The Ising ferromagnet in a field on the deltoidal trihexagonal lattice, from its Lee–Yang zeros

The infinite deltoidal trihexagonal lattice has sites A to F in each cell (r₁,r₂). The bonds are A–B, A–C, A–F(0,−1), B–D(−1,0), B–E, B–E(0,−1), C–D, C–E, C–E(1,−1), D–F, E–F, E–F(−1,0) and their translates, where a bare letter means cell 0. Relative to all spins up, each bond of unlike spins has weight u = e^(−2βJ) = 3/5, and each down spin z = e^(−2βh) = 2/3. Bound p = lim (ln Z)/N per site.

Bounds are rounded outwards (lower ones down, upper ones up), and the table's gaps come from the printed numbers.

By Lee and Yang all zeros lie at z = e^(iθ), so p is the mean of g(x) = ½ ln(1/9 + (2/3)x) over x = 2 − 2cos θ in [0, 4], and g's derivatives alternate in sign. The cluster expansion p = Σ bₖzᵏ gives cₖ = ⟨cos kθ⟩ = −k bₖ, and then ⟨x⟩ = 2 − 2c₁, ⟨x²⟩ = 6 − 8c₁ + 2c₂, and so on.

A cell has two sites of coordination 3, three sites of coordination 4 and one site of coordination 6, twelve bonds, no triangles and six four-rings. Expanding the density of down spins on Weitz's tree of self-avoiding walks gives, per cell of six sites:
6b₁ = 2u³ + 3u⁴ + u⁶, so c₁ ≈ −0.1446
6b₂ = 6u⁵ − u⁶ − 6u⁷ + (9/2)u⁸ − 6u¹⁰ − (1/2)u¹², so c₂ ≈ −0.09672
6b₃ = 3u⁶ + 6u⁷ − 12u⁸ − (16/3)u⁹ + 24u¹⁰ − 12u¹¹ − 32u¹² + 12u¹³ + 9u¹⁴ + 9u¹⁶ + (1/3)u¹⁸, so c₃ ≈ −0.05493
6b₄ = 12u⁸ + 2u⁹ − 51u¹⁰ + 60u¹¹ + (147/2)u¹² − 210u¹³ − 57u¹⁴ + 226u¹⁵ − (87/4)u¹⁶ − 60u¹⁷ + 112u¹⁸ − 18u¹⁹ − 57u²⁰ − 12u²² − (1/4)u²⁴, so c₄ ≈ −0.04671
6b₅ = 6u⁹ + 30u¹⁰ − 36u¹¹ − 53u¹² + 270u¹³ − 219u¹⁴ − (4618/5)u¹⁵ + 774u¹⁶ + 1194u¹⁷ − 1149u¹⁸ − 240u¹⁹ + (6018/5)u²⁰ − 570u²¹ − 702u²² + 276u²³ − 55u²⁴ + 24u²⁵ + 156u²⁶ + 15u²⁸ + (1/5)u³⁰, so c₅ ≈ −0.04693
The next cₖ are about −0.0455, −0.0367, −0.0290, −0.0225, −0.0188.

For k = 0, 1, …, the moments mₖ = ⟨xᵏ⟩ begin 1, 35768/15625, then about 6.96317, 23.2865, 81.5616, 293.612. The means of (4 − x)xᵏ begin 26732/15625, then about 2.19344, 4.56618, 11.5844, 32.6342. These means, and the rules and series below, use the unrounded cₖ.

A Gauss, Radau or Lobatto rule replaces the spectrum by a few weighted nodes with the same moments up to order K, fixing none, one or both ends of x's range as nodes. The others are the roots of a polynomial that is orthogonal under the weight which vanishes at those ends. The rule integrates a Hermite interpolant of g, whose remainder has one sign, so rules with a node at 0 give lower bounds and the others upper bounds.
K = 1: Lobatto gives 0.4277 g(0) + 0.5723 g(4) ≈ −0.470 + 0.292, so p ≥ −0.178.
   Gauss gives g(2.289), so p ≤ 0.247.
K = 2: Radau gives 0.2474 g(0) + 0.7526 g(3.042) ≈ −0.272 + 0.286, so p ≥ 0.014.
   Radau gives 0.62947 g(1.2821) + 0.3705 g(4) ≈ −0.0109 + 0.1893, so p ≤ 0.179.
K = 3: Lobatto gives 0.1643 g(0) + 0.5493 g(2.082) + 0.2864 g(4) ≈ −0.181 + 0.111 + 0.146, so p ≥ 0.076.
   Gauss, from the roots of x² − 4.26405x + 2.79788, gives 0.4406 g(0.8100) + 0.5594 g(3.454) ≈ −0.0945 + 0.2465, so p ≤ 0.152.
K = 4: Radau, from the roots of x² − 5.0946x + 5.3243, gives 0.1174 g(0) + 0.4223 g(1.468) + 0.4603 g(3.626) ≈ −0.129 + 0.018 + 0.213, so p ≥ 0.102.
   Radau, from the roots of x² − 3.26689x + 1.51944, gives 0.33035 g(0.5617) + 0.44408 g(2.705) + 0.22557 g(4) ≈ −0.1193 + 0.1442 + 0.1152, so p ≤ 0.141.

Gaps are relative to the last row's midpoint, p ≈ 0.128, and K = 9 is skipped.
K | p ≥ | p ≤ | gap/p
5 | 0.114 | 0.135 | 16%
6 | 0.120 | 0.132 | 9.4%
7 | 0.1240 | 0.1300 | 4.7%
8 | 0.1257 | 0.1292 | 2.7%
10 | 0.1273 | 0.1285 | 0.94%
These rules and 10 exact moments took 3 s. Up to K = 1 the lower rules don't beat the trivial p ≥ 0. The cluster expansion begins with about 0.09638 + 0.02149 + 0.005425 + 0.002307 ≈ 0.1256. Over a range of z, K = 8 gives:
z | p ≥ | p ≤
1/10 | 0.014960 | 0.014961
1/4 | 0.039509 | 0.039510
1/2 | 0.08768 | 0.08799
2/3 | 0.1257 | 0.1292
3/4 | 0.1456 | 0.1544
9/10 | 0.172 | 0.212

The magnetization is M = ⟨(5/9)/(1/9 + (2/3)x)⟩. That function's derivatives have the opposite signs, so the K = 10 rules swap sides and give 0.635 ≤ M ≤ 0.658. Using only |cₖ| ≤ 1 beyond order 10 would leave a gap of 0.0055 in p, 4.6 times the one in the row K = 10.